Rotating before bounding: nine Pauli strings on four qubits

Each site has a spin ½ with Pauli matrices X, Y, Z, and a string is a product of these. Enclose the lowest eigenvalue E₀ of
  (a) H = Z₁Y₂ − Z₁X₃ + Z₁Z₄ + Z₂Z₄ − Y₂Y₄ − Z₃Z₄ + Y₃Z₄ + X₂X₃Z₄ − Z₂Z₃Z₄
  (b) H = −2Z₁Y₂ − 3Z₁X₃ + 3Z₁Z₄ − 3Z₂Z₄ − 2Y₂Y₄ + 2Z₃Z₄ + Y₃Z₄ + X₂X₃Z₄ − 3Z₂Z₃Z₄

Bounds, including intermediate ones, are rounded outwards (lower ones down, upper ones up). Percentages come from the rounded numbers as printed.

(a) A sum Σ aP of mutually anticommuting strings squares to Σ a², so it is at least −√(Σ a²). Splitting the terms into such groups,
  Z₁Y₂ + Z₂Z₄ + X₂X₃Z₄ ≥ −√(1 + 1 + 1) = −√3
  −Z₁X₃ − Z₃Z₄ + Y₃Z₄ ≥ −√(1 + 1 + 1) = −√3
  Z₁Z₄ − Y₂Y₄ ≥ −√(1 + 1) = −√2
  −Z₂Z₃Z₄ ≥ −1
and E₀ ≥ −1 − √2 − 2√3 ≥ −5.8784.

A unitary U = exp(iθG/2) keeps the spectrum but changes this bound, so G and θ can be chosen to improve it. A string P that anticommutes with G becomes U†PU = cP + i·sPG, where c = cos θ and s = sin θ. G = Z₁Y₃Z₄ with c = 0.6, s = −0.8 sends
  −Z₁X₃ → −0.6Z₁X₃ − 0.8Z₃Z₄, −Y₂Y₄ → −0.6Y₂Y₄ − 0.8Z₁Y₂Y₃X₄, −Z₃Z₄ → −0.6Z₃Z₄ + 0.8Z₁X₃, X₂X₃Z₄ → 0.6X₂X₃Z₄ + 0.8Z₁X₂Z₃, −Z₂Z₃Z₄ → −0.6Z₂Z₃Z₄ + 0.8Z₁Z₂X₃
and gives H′ = Z₁Y₂ + 0.2Z₁X₃ − 1.4Z₃Z₄ + Z₁Z₄ + Z₂Z₄ − 0.6Y₂Y₄ − 0.8Z₁Y₂Y₃X₄ + Y₃Z₄ + 0.6X₂X₃Z₄ + 0.8Z₁X₂Z₃ − 0.6Z₂Z₃Z₄ + 0.8Z₁Z₂X₃.

Grouping again,
  Z₁Y₂ + 0.8Z₁X₂Z₃ + Z₂Z₄ + 0.6X₂X₃Z₄ ≥ −1.733
  0.2Z₁X₃ − 0.6Z₂Z₃Z₄ ≥ −0.633
  0.8Z₁Z₂X₃ − 1.4Z₃Z₄ + Y₃Z₄ − 0.6Y₂Y₄ ≥ −1.99
  −0.8Z₁Y₂Y₃X₄ + Z₁Z₄ ≥ −1.281
so E₀ ≥ −5.637.

For an upper bound, use the original H and take these blocks side by side (unnormalized, with Z = 1 on ↑):
  |↑⟩ on site 1, with ⟨Z₁⟩ = 1
  |↑↑↑⟩ + (−2 + i)|↑↑↓⟩ − i|↑↓↑⟩ − 7|↑↓↓⟩ − |↓↑↑⟩ + (−1 + i)|↓↑↓⟩ − 2|↓↓↑⟩ + (−1 + 2i)|↓↓↓⟩ on sites 2, 3 and 4, with ⟨Y₂⟩ = −1/2, ⟨X₃⟩ = ⟨Y₂Y₄⟩ = 19/34, ⟨Z₄⟩ = −27/34, ⟨Z₂Z₄⟩ = −25/34, ⟨Y₃Z₄⟩ = −7/34, ⟨Z₃Z₄⟩ = ⟨Z₂Z₃Z₄⟩ = 11/17, ⟨X₂X₃Z₄⟩ = −13/34
A term's mean is the product of its parts' means in the blocks. This gives ⟨H⟩ = −1/2 − 19/34 − 27/34 − 25/34 − 19/34 − 11/17 − 7/34 − 13/34 − 11/17 = −171/34 ≤ −5.0294.

Hence −5.637 ≤ E₀ ≤ −5.0294, a gap of 12% of the trial energy's depth below the spectrum's mean (at 0). Numerically (uncertified) E₀ ≈ −5.1299, so the lower bound has 83% of the slack.

(b) Grouping the terms,
  −2Z₁Y₂ − 3Z₂Z₄ + X₂X₃Z₄ ≥ −√(4 + 9 + 1) = −√14
  −3Z₁X₃ − 3Z₂Z₃Z₄ + Y₃Z₄ ≥ −√(9 + 9 + 1) = −√19
  3Z₁Z₄ − 2Y₂Y₄ ≥ −√(9 + 4) = −√13
  2Z₃Z₄ ≥ −2
and E₀ ≥ −2 − √13 − √14 − √19 ≥ −13.7062.

G = Z₁Y₃Z₄ with c = 0.96, s = −0.28 sends
  −3Z₁X₃ → −2.88Z₁X₃ − 0.84Z₃Z₄, −2Y₂Y₄ → −1.92Y₂Y₄ − 0.56Z₁Y₂Y₃X₄, 2Z₃Z₄ → 1.92Z₃Z₄ − 0.56Z₁X₃, X₂X₃Z₄ → 0.96X₂X₃Z₄ + 0.28Z₁X₂Z₃, −3Z₂Z₃Z₄ → −2.88Z₂Z₃Z₄ + 0.84Z₁Z₂X₃
and gives H′ = −2Z₁Y₂ − 3.44Z₁X₃ + 1.08Z₃Z₄ + 3Z₁Z₄ − 3Z₂Z₄ − 1.92Y₂Y₄ − 0.56Z₁Y₂Y₃X₄ + Y₃Z₄ + 0.96X₂X₃Z₄ + 0.28Z₁X₂Z₃ − 2.88Z₂Z₃Z₄ + 0.84Z₁Z₂X₃.

Grouping again,
  −2Z₁Y₂ + 0.28Z₁X₂Z₃ − 3Z₂Z₄ + 0.96X₂X₃Z₄ ≥ −3.742
  −3.44Z₁X₃ − 0.56Z₁Y₂Y₃X₄ − 2.88Z₂Z₃Z₄ + Y₃Z₄ ≥ −4.631
  0.84Z₁Z₂X₃ + 1.08Z₃Z₄ ≥ −1.369
  3Z₁Z₄ − 1.92Y₂Y₄ ≥ −3.562
so E₀ ≥ −13.304.

For an upper bound, use the original H and start from the state with Z₁Z₄ = Z₃Z₄ = −1, Z₂Z₄ = Z₂Z₃Z₄ = 1. Apply U in turn for
  G = Z₁Y₃Z₄, c₁ = 15/17, s₁ = 8/17
  G = Z₁Y₂X₄, c₂ = 12/13, s₂ = −5/13
  G = Z₁X₂Z₄, c₃ = 12/13, s₃ = 5/13
  G = Y₂X₃, c₄ = 24/25, s₄ = 7/25
Only products of the fixed strings have nonzero means in the starting state, so ⟨Z₁Y₂⟩ = s₃ = 5/13, ⟨Z₁X₃⟩ = s₁ = 8/17, ⟨Z₁Z₄⟩ = −c₂ = −12/13, ⟨Z₂Z₄⟩ = c₃c₄ = 288/325, ⟨Y₂Y₄⟩ = −s₂ = 5/13, ⟨Z₃Z₄⟩ = −c₁c₂c₄ = −864/1105, ⟨Y₃Z₄⟩ = −c₁c₂s₃s₄ = −252/2873, ⟨X₂X₃Z₄⟩ = −c₃s₄ = −84/325, ⟨Z₂Z₃Z₄⟩ = c₁c₃ = 180/221. This gives ⟨H⟩ = −2·(5/13) − 3·(8/17) + 3·(−12/13) − 3·(288/325) − 2·(5/13) + 2·(−864/1105) − 252/2873 − 84/325 − 3·(180/221) ≤ −12.7313.

Hence −13.304 ≤ E₀ ≤ −12.7313, a gap of 4.5% of the trial energy's depth below the spectrum's mean (at 0). Numerically E₀ ≈ −12.8377, so the lower bound has 81% of the slack.